Moment hierarchy for the spin-2 Heisenberg model on the kagome lattice with fully connected hexagons, J = (1, 0.4, 0.4)

Spins 2 sit on the infinite kagome lattice with fully connected hexagons. Its 2D cell has three sites (A1 to A3), and A2(0,−1) is A2 shifted by (0,−1) cells. Each cell's 15 bonds form three symmetry classes:
class 1, J₁ = 1: A1–A2, A1–A2(0,−1), A1–A3, A1–A3(1,−1), A2–A3, A2–A3(1,0) (making a connected net)
class 2, J₂ = 0.4: A1–A2(−1,0), A1–A2(1,−1), A1–A3(1,0), A1–A3(0,−1), A2–A3(0,1), A2–A3(1,−1) (second neighbours, making separate nets)
class 3, J₃ = 0.4: A1–A1(1,0), A2–A2(1,−1), A3–A3(0,1) (diameters of the hexagons, making chains)
H = Σ J Sᵢ·Sⱼ counts each bond once, with ħ = 1. Bound the ground-state energy per site, e.

Bounds and proved ranges are rounded outwards (lower ends down, upper ends up), and a tiny safety margin can shift even round values. Gaps and percentages come from the printed numbers.

Let c₁, c₂, c₃ be the means of ⟨S·S⟩ over each class. Then e = 2c₁ + 0.8 c₂ + 0.4 c₃. Adding angular momenta shows 3c₁ ≥ −9 on a triangle (A1, A2, A3) and 6c₁ + 6c₂ + 3c₃ ≥ −18 on a 6-site simplex (A1, A3, A1(−1,0), A2(−1,0), A2(0,−1), A3(0,−1)). Multiplying by 0.4 and 2/15 and summing gives e ≥ −6.0000.

Any state bounds e from above. These repeat a unit along the given cell vectors, perhaps with commuting or disjoint gates on top, so that interval arithmetic can evaluate them on the infinite lattice.
optimized unit | repeated by | e ≤
three unentangled spins | (1,0) (0,1) | −4 + 10⁻⁶
three spins with 15 commuting gates exp(−iθSᶻSᶻ), one a bond, in local axes | (1,0) (0,1) | −4.5256
one 6-site cluster | (1,0) (1,−2) | −4.3771
two 6-site clusters joined by six 2-site gates | (2,−2) (1,1) | −4.5311

The matrix ⟨P†Q⟩ over any list of operators is positive semidefinite in every state. A ground state averaged over symmetries keeps its energy, so entries can be equated under translations and 12 point operations, and many vanish or coincide by spin symmetries and time reversal. Optimizing over the remaining entries, or moments, is a semidefinite program, whose dual certificate is verified in interval arithmetic. The list is centred on A1, with 1 included, and reach is the sum of an operator's sites' distances from the centre, in bonds. For example, with A1, A2, A2(−1,0) as sites 0 to 2, the matrix's real part, summed over components, includes
P \ Q | S₀ | S₁ | S₂ | iS₀×S₁ | iS₀×S₂
S₀ | 6 | c₁ | c₂ | −c₁ | −c₂
S₁ | c₁ | 6 | ⟨S₁·S₂⟩ | c₁ | 0
S₂ | c₂ | ⟨S₁·S₂⟩ | 6 | 0 | c₂
iS₀×S₁ | −c₁ | c₁ | 0 | 36 − c₁ − ⟨(S₀·S₁)²⟩ | 6⟨S₁·S₂⟩ − Re⟨(S₀·S₁)(S₀·S₂)⟩
iS₀×S₂ | −c₂ | 0 | c₂ | 6⟨S₁·S₂⟩ − Re⟨(S₀·S₁)(S₀·S₂)⟩ | 36 − c₂ − ⟨(S₀·S₂)²⟩

rung | operators added (how many) | moments | e ≥ | relative gap to −4.5311 | uncertified c₁, c₂, c₃ | seconds
1 | Sᵢ to reach 1 (11) | 9 | −6.0001 | 32% | −3.00, 0.64, −1.29 | <0.1
2 | Sᵢ to reach 4 (155) | 111 | −6.0001 | 32% | −3.00, 0.07, −0.14 | 0.2
3 | Sᵢ·Sⱼ on bonds to reach 3 (78) | 336 | −6.0001 | 32% | −3.00, 0.08, −0.16 | 0.3
4 | Sᵢ×Sⱼ on bonds to reach 2 (32) | 441 | −5.0828 | 12% | −2.52, 0.25, −0.59 | 1
5 | rank-2 SᵢSⱼ on bonds to reach 2 (32) | 441 | −5.0827 | 12% | −2.52, 0.24, −0.59 | 1
6 | products of spins two steps apart to reach 2 (159) | 1371 | −5.0150 | 11% | −2.50, 0.55, −1.16 | 4
7 | Sᵢ to reach 5 (239); Sᵢ·Sⱼ on bonds to reach 6 (374); Sᵢ×Sⱼ on bonds to reach 4 (158); rank-2 SᵢSⱼ on bonds to reach 5 (252) | 6664 | −5.0029 | 10% | −2.49, 0.56, −1.18 | 180
Rank 2 is the symmetric traceless part of the tensor product, and pairs two steps apart get all three products.

Starting from rung 6's −5.0150, each group of operators is either dropped or extended by one shell, and the extensions' gains were used to choose rung 7:
operators | e ≥ if dropped | next reach (how many) | moments | e ≥ if extended
Sᵢ | −5.8047 | 5 (239) | 1429 | −5.0068
Sᵢ·Sⱼ on bonds | −5.2578 | 4 (158) | 1971 | −5.0150
Sᵢ×Sⱼ on bonds | −5.2844 | 3 (78) | 1814 | −5.0095
rank-2 SᵢSⱼ on bonds | −5.0150 | 3 (78) | 1814 | −5.0150
products of spins two steps apart | −5.0827 | not run | – | –
Dropping Sᵢ costs most, 0.7897 or 163% of that rung's gap. Of the extensions that were run, that of Sᵢ gains most, 0.0082 or 1.7% of that rung's gap.

Rung 7 raises the −6.0000 worked out above to −5.0029, with a separate certificate that isn't printed. So −5.0029 ≤ e ≤ −4.5311, which is 0.5311 to 1.0029 below the unentangled state's −4. Minimizing and maximizing a mean under rung 6 and e ≤ −4.5311 bounds it too.
symmetry-averaged mean | rung 7, uncertified | best trial state | proved range
c₁ | −2.490 | −2.254 | −2.585 to −1.965
c₂ | 0.563 | −1.654 | −2.318 to 2.271
c₃ | −1.183 | 3.253 | −4.552 to 3.941
S·S on A1–A1(0,1) (2 steps) | 1.373 | not run | −0.351 to 3.944
S·S on A1–A2(1,0) (2 steps) | 0.511 | not run | −2.050 to 2.059
S·S on A1–A1(1,−2) (3 steps) | −0.905 | not run | ≥ −4.677
S·S on A1–A1(0,2) (3 steps) | 1.501 | not run | not run
S·S on A1–A1(1,−3) (4 steps) | −0.387 | not run | not run

At other values of J₂, rung 6 and a state with commuting gates, its repeating unit and angles chosen afresh for each row, give these bounds, beside the rung's uncertified means:
J₂ | e ≥ | e ≤ | relative gap | c₁ | c₂ | c₃ | S·S on A1–A1(0,1)
−0.2 | −7.2559 | −6.8057 | 6.6% | −2.42 | 2.32 | −3.71 | −0.24
0 | −6.4121 | −5.9853 | 7.1% | −2.43 | 2.01 | −3.88 | 0.07
0.2 | −5.6393 | −5.2112 | 8.2% | −2.45 | 1.84 | −3.69 | 0.22
0.6 | −5.6047 | −5.3021 | 5.7% | −2.32 | −1.97 | 3.47 | 3.51
0.8 | −6.4376 | −6.1203 | 5.2% | −2.21 | −2.17 | 3.64 | 3.55
1.2 | −8.2395 | −7.8232 | 5.3% | −2.07 | −2.31 | 3.63 | 3.46